Sturmian bounds for H₅⁴⁺ as a piece of the square lattice

Nuclei 1–5, each of charge 1, are fixed in the xy plane at (0,0), (1,0), (1,1), (2,1) and (3,1), in units of 2. An electron in ℝ³, at distances r₁, …, r₅ from them, has H = −½Δ − 1/r₁ − … − 1/r₅ in atomic units. We enclose its ground energy E.

Bounds are rounded outwards (lower ones down, upper ones up), and the ratios Mv/v up for E's lower bound and down for its upper one. Gaps and percentages of −E come from the printed bounds.

The point group is Cs, and no two sites are equivalent. The table gives the distances Rᵢⱼ, the potential of the other charges Zⱼ, and ⟨H⟩ (rounded up) in each nucleus's own 1s orbital. Distances, overlaps and matrices are shown rounded, but used unrounded.
site | to 1 | to 2 | to 3 | to 4 | to 5 | Σ Zⱼ/Rᵢⱼ | 1s energy
1 | 0 | 2 | 2.83 | 4.47 | 6.32 | 1.24 | −1.70
2 | 2 | 0 | 2 | 2.83 | 4.47 | 1.58 | −2.01
3 | 2.83 | 2 | 0 | 2 | 4 | 1.60 | −2.04
4 | 4.47 | 2.83 | 2 | 0 | 2 | 1.58 | −2.01
5 | 6.32 | 4.47 | 4 | 2 | 0 | 1.13 | −1.60
Site 3 gives E ≤ −2.04, and merging all 5 units of charge gives E ≥ −12.5.

In the inner product of −½Δ + k²/2, k/rᵢ = Σₙ Pᵢₙ/n, where Pᵢₙ projects on the n² Sturmians of shell n about site i (hydrogen orbitals, all with exponent k). So H ≥ −k²/2 exactly when K = Σ ZᵢPᵢₙ/n is at most k (Birman–Schwinger). Past shell N, replacing 1/n by 1/(N+1) raises K and gives a lower bound on E, while replacing it by 0 gives an upper bound. As Σₙ Pᵢₙ = 1, either leaves a finite matrix.

For N = 1, K ≤ 2.5 + ½Σ ZᵢPᵢ₁, and that sum's nonzero eigenvalues are those of Mᵢⱼ = S(Rᵢⱼ)Zⱼ, with the overlap S(R) = (1+kR)e^(−kR). For a positive v, the top one lies between the least and greatest (Mv)ᵢ/vᵢ (Collatz–Wielandt). At k = 3.05, S(2) = 0.016, S(2.83) = 0.0017 and the rest are under 0.0005. Here are M and a v:
M | 1 | 2 | 3 | 4 | 5 | v | Mv/v
1 | 1 | 0.016 | 0.002 | <0.001 | <0.001 | 1 | 1.018
2 | 0.016 | 1 | 0.016 | 0.002 | <0.001 | 1 | 1.034
3 | 0.002 | 0.016 | 1 | 0.016 | <0.001 | 1 | 1.034
4 | <0.001 | 0.002 | 0.016 | 1 | 0.016 | 1 | 1.034
5 | <0.001 | <0.001 | <0.001 | 0.016 | 1 | 1 | 1.017
So K ≤ 2.5 + 1.034/2 ≤ 3.05, and E ≥ −4.65125.
For the upper bound, K ≥ Σ ZᵢPᵢ₁. At k = 1.45, S(2) = 0.215, S(2.83) = 0.084, S(4) = 0.021, S(4.47) = 0.011 and S(6.32) = 0.0011. Here are M and a v:
M | 1 | 2 | 3 | 4 | 5 | v | Mv/v
1 | 1 | 0.215 | 0.084 | 0.011 | 0.001 | 10 | 1.473
2 | 0.215 | 1 | 0.215 | 0.084 | 0.011 | 15 | 1.456
3 | 0.084 | 0.215 | 1 | 0.215 | 0.021 | 16 | 1.450
4 | 0.011 | 0.084 | 0.215 | 1 | 0.215 | 14 | 1.451
5 | 0.001 | 0.011 | 0.021 | 0.215 | 1 | 7 | 1.502
So K reaches 1.450 ≥ 1.45, and E ≤ −1.05125.

More shells, with k tuned, give these bounds in interval arithmetic. Only functions invariant under Cs are needed, as the ground state is positive.
N | functions | tail 5/(N+1) | lower | upper | gap/(−E) | time
1 | 5 | 5/2 | −4.55 | −1.05 | 154% | 30 ms
2 | 20 | 5/3 | −2.92 | −1.48 | 63% | 20 ms
3 | 50 | 5/4 | −2.48 | −1.83 | 29% | 20 ms
4 | 100 | 1 | −2.36 | −2.05 | 14% | 30 ms
6 | 280 | 5/7 | −2.293 | −2.223 | 3.1% | 60 ms
8 | 600 | 5/9 | −2.281 | −2.257 | 1.1% | 0.3 s
12 | 1820 | 5/13 | −2.2755 | −2.2684 | 0.31% | 2.9 s
From N = 8 to 12 the gap falls like N^−3.0. The upper bound passes site 3's −2.04 by N = 4. An uncertified Ritz calculation in 251 Gaussians gives −2.2729.

A cut only misprices the weight beyond it. Here, uncertified, are the N = 12 trial state's weights ⟨Pᵢₙ⟩ in percent, the Gaussians' ⟨1/rᵢ⟩ = −∂E/∂Zᵢ, and the same derivative of the N = 2 lower bound.
site | n=1 | 2 | 3 | 4 | 5 | 6 | 7 | n>7 | ⟨1/rᵢ⟩ | at N=2
1 | 3.9 | 11.0 | 24.3 | 27.8 | 16.7 | 7.2 | 3.3 | 5.8 | 0.405 | 0.862
2 | 26.6 | 28.8 | 24.6 | 12.7 | 3.3 | 1.6 | 0.6 | 1.8 | 0.724 | 1.16
3 | 35.5 | 33.5 | 20.2 | 6.7 | 1.9 | 0.8 | 0.3 | 1.1 | 0.828 | 1.22
4 | 19.5 | 22.3 | 27.0 | 19.2 | 6.7 | 2.1 | 0.9 | 2.3 | 0.628 | 1.03
5 | 1.0 | 3.6 | 11.0 | 20.1 | 23.4 | 19.5 | 10.5 | 10.9 | 0.296 | 0.753
So ⟨−½Δ⟩ ≈ −2.273 + 0.405 + 0.724 + 0.828 + 0.628 + 0.296 ≈ 0.61. Cutting only some sites from 8 shells to 2 drops the lower bound from −2.281 to −2.488 for {5} (9.1% of −E), −2.425 for {1} (6.3%), −2.353 for {4} (3.2%), −2.329 for {2} (2.1%) and −2.307 for {3} (1.1%).

Multiplying every length by t, at N = 8, with the nuclear repulsion U ≥ 3.562/t:
t | E | gap/(−E) | E + U at least
0.25 | [−5.6743, −5.6672] | 0.13% | 8.57
0.5 | [−3.707, −3.695] | 0.32% | 3.41
0.75 | [−2.805, −2.787] | 0.65% | 1.94
1 | [−2.281, −2.257] | 1.1% | 1.28
1.25 | [−1.940, −1.906] | 1.8% | 0.909
1.5 | [−1.702, −1.654] | 2.9% | 0.672
2 | [−1.400, −1.311] | 6.8% | 0.381
E rises with t (Lieb–Simon), so each row's lower bound holds out to the next, starting from −12.5 at t = 0. That keeps E + U above hydrogen's −0.5 for all t ≤ 2.